Partition function of an Ising spin glass on a 2×4 grid with both diagonals

Spins σ = ±1 on sites a to h have H = −ΣJσσ′ over 16 bonds.
J = 1: be, bg, cf
J = −1: ab, cd, fg
J = 2: bc, bf, ch, ef
J = −2: ae, af, cg, dg, dh, gh
Bound ln Z at kT = 4.

Bounds are rounded outwards (lower ones down, upper ones up), and the gaps between them come from the printed numbers.

As a trial state, keep only the tree af, bc, bf, cg, ch, dh, ef. Correlations multiply along it, with t₁ = tanh(1/4) = 0.24492 and t₂ = tanh(1/2) = 0.46212, so the other bonds' J⟨σσ⟩ are: ab via f, t₂²; ae via f, 2t₂²; be via f, t₂²; bg via c, −t₂²; cd via h, t₂²; cf via b, t₂²; dg via hc, −2t₂³; fg via bc, t₂³; gh via c, 2t₂². Gibbs–Bogoliubov adds (7t₂² − t₂³)/T to 8 ln 2 + 7 ln cosh(1/2), so ln Z ≥ 6.735. Retuning the tree's correlations gives 6.994, with bf moving most, to 0.81.

If a random tree contains each bond with probability ρ, then H is the mean of tree models with couplings J/ρ, and convexity bounds ln Z from above. With the three trees
ae, bc, be, cf, ch, dg, fg
ab, ae, bf, bg, ch, dg, dh
af, bc, bf, cd, cg, ef, gh
equally likely, ln Z ≤ 8 ln 2 + (16/3) ln cosh(3/4) + (5/3) ln cosh(3/2) ≤ 8.349. Weighting all spanning trees by Π|J| makes ρ = |J| times the effective resistance: it runs from about 0.31 on cd to 4/7 on ae. The unrounded values give 8.237.

Any n sites can hold Σρ ≤ n − 1, and within that limit the best ρ evens out |J|/ρ. The densest part is the whole graph, with Σ|J| = 26 for seven tree bonds. So ln Z ≤ 8 ln 2 + 7 ln cosh(13/14) ≤ 8.209, whatever the signs.

Splitting Z by the relative signs of some spins merges them into one, which feels the sum of their fields. Each line bounds one branch's ln Z with its own best ρ, after any constant ΣJσσ′/T among the merged spins.
c = g: field 3b − 3d; −1/2 + 7 ln 2 + 3 ln cosh(5/6) + 2 ln cosh(3/4) + ln cosh(1/2) ≤ 5.929
c = −g: field b + d + 2f + 4h; 1/2 + 7 ln 2 + ln cosh(1) + 3 ln cosh(5/6) + 2 ln cosh(3/4) ≤ 7.242
c = g = d: field 3b − 2h; −5/4 + 6 ln 2 + 3 ln cosh(5/6) + ln cosh(3/4) + ln cosh(1/2) ≤ 4.2269
c = g = −d: field 3b + 2h; 1/4 + 6 ln 2 + 3 ln cosh(5/6) + ln cosh(3/4) + ln cosh(1/2) ≤ 5.7269
c = −g = d: field b + 2f + 2h; 3/4 + 6 ln 2 + 3 ln cosh(5/6) + ln cosh(3/4) + ln cosh(1/2) ≤ 6.2269
c = −g = −d: field b + 2f + 6h; 1/4 + 6 ln 2 + ln cosh(3/2) + 3 ln cosh(5/6) + ln cosh(3/4) ≤ 6.4622
c = g = d = b: field −a + e + 2f − 2h; −1/2 + 5 ln 2 + 3 ln cosh(5/6) + ln cosh(1/2) ≤ 4.025433
c = g = d = −b: field a − e − 2f − 2h; −2 + 5 ln 2 + 3 ln cosh(5/6) + ln cosh(1/2) ≤ 2.525433
c = g = −d = b: field −a + e + 2f + 2h; 1 + 5 ln 2 + 3 ln cosh(5/6) + ln cosh(1/2) ≤ 5.525433
c = g = −d = −b: field a − e − 2f + 2h; −1/2 + 5 ln 2 + 3 ln cosh(5/6) + ln cosh(1/2) ≤ 4.025433
c = −g = d = b: field −a + e + 4f + 2h; 1 + 5 ln 2 + 3 ln cosh(1) + ln cosh(1/2) ≤ 5.887193
c = −g = d = −b: field a − e + 2h; 1/2 + 5 ln 2 + 2 ln cosh(3/4) + 2 ln cosh(1/2) ≤ 4.722498
c = −g = −d = b: field −a + e + 4f + 6h; 1/2 + 5 ln 2 + ln cosh(3/2) + 3 ln cosh(1) ≤ 6.122519
c = −g = −d = −b: field a − e + 6h; 5 ln 2 + ln cosh(3/2) + 2 ln cosh(3/4) + ln cosh(1/2) ≤ 4.957823
The table sums Z over these branches and those of further splits, giving each its own retuned tree for the lower bound. The spins are picked greedily for the upper bound, in an untimed search. Gaps are relative to ln Z − 8 ln 2, which by enumeration is 1.616.
spins merged | ln Z ≥ | ln Z ≤ | gap | time
cg | 7.093 | 7.481 | 24% | 0.05 s
cgd | 7.103 | 7.328 | 14% | 0.09 s
cgdb | 7.115 | 7.277 | 10% | 0.2 s
cgdba | 7.148 | 7.205 | 3.5% | 0.2 s

Of twelve rings of 3 bonds, bcg, bfg, cdg and dgh are frustrated; of 17 rings of 4 bonds, abgf, bcfg, bchg, befg, bfcg, cdgf, cdgh and cgdh are frustrated. Enumeration gives the levels −20 (×2), −18 (×2), −16 (×2), −14 (×4), … and ln Z = 7.161. Bethe's choice ρ = 1 gives 6.932, which the bounds already show to be too low. At other temperatures, without branching, ln Z is bounded as follows.
T | tree ≥ | exact | reweighted ≤
16 | 5.60 | 5.64 | 5.74
8 | 5.83 | 5.94 | 6.28
2 | 11.15 | 11.23 | 13.87
1 | 20.83 | 20.84 | 26.70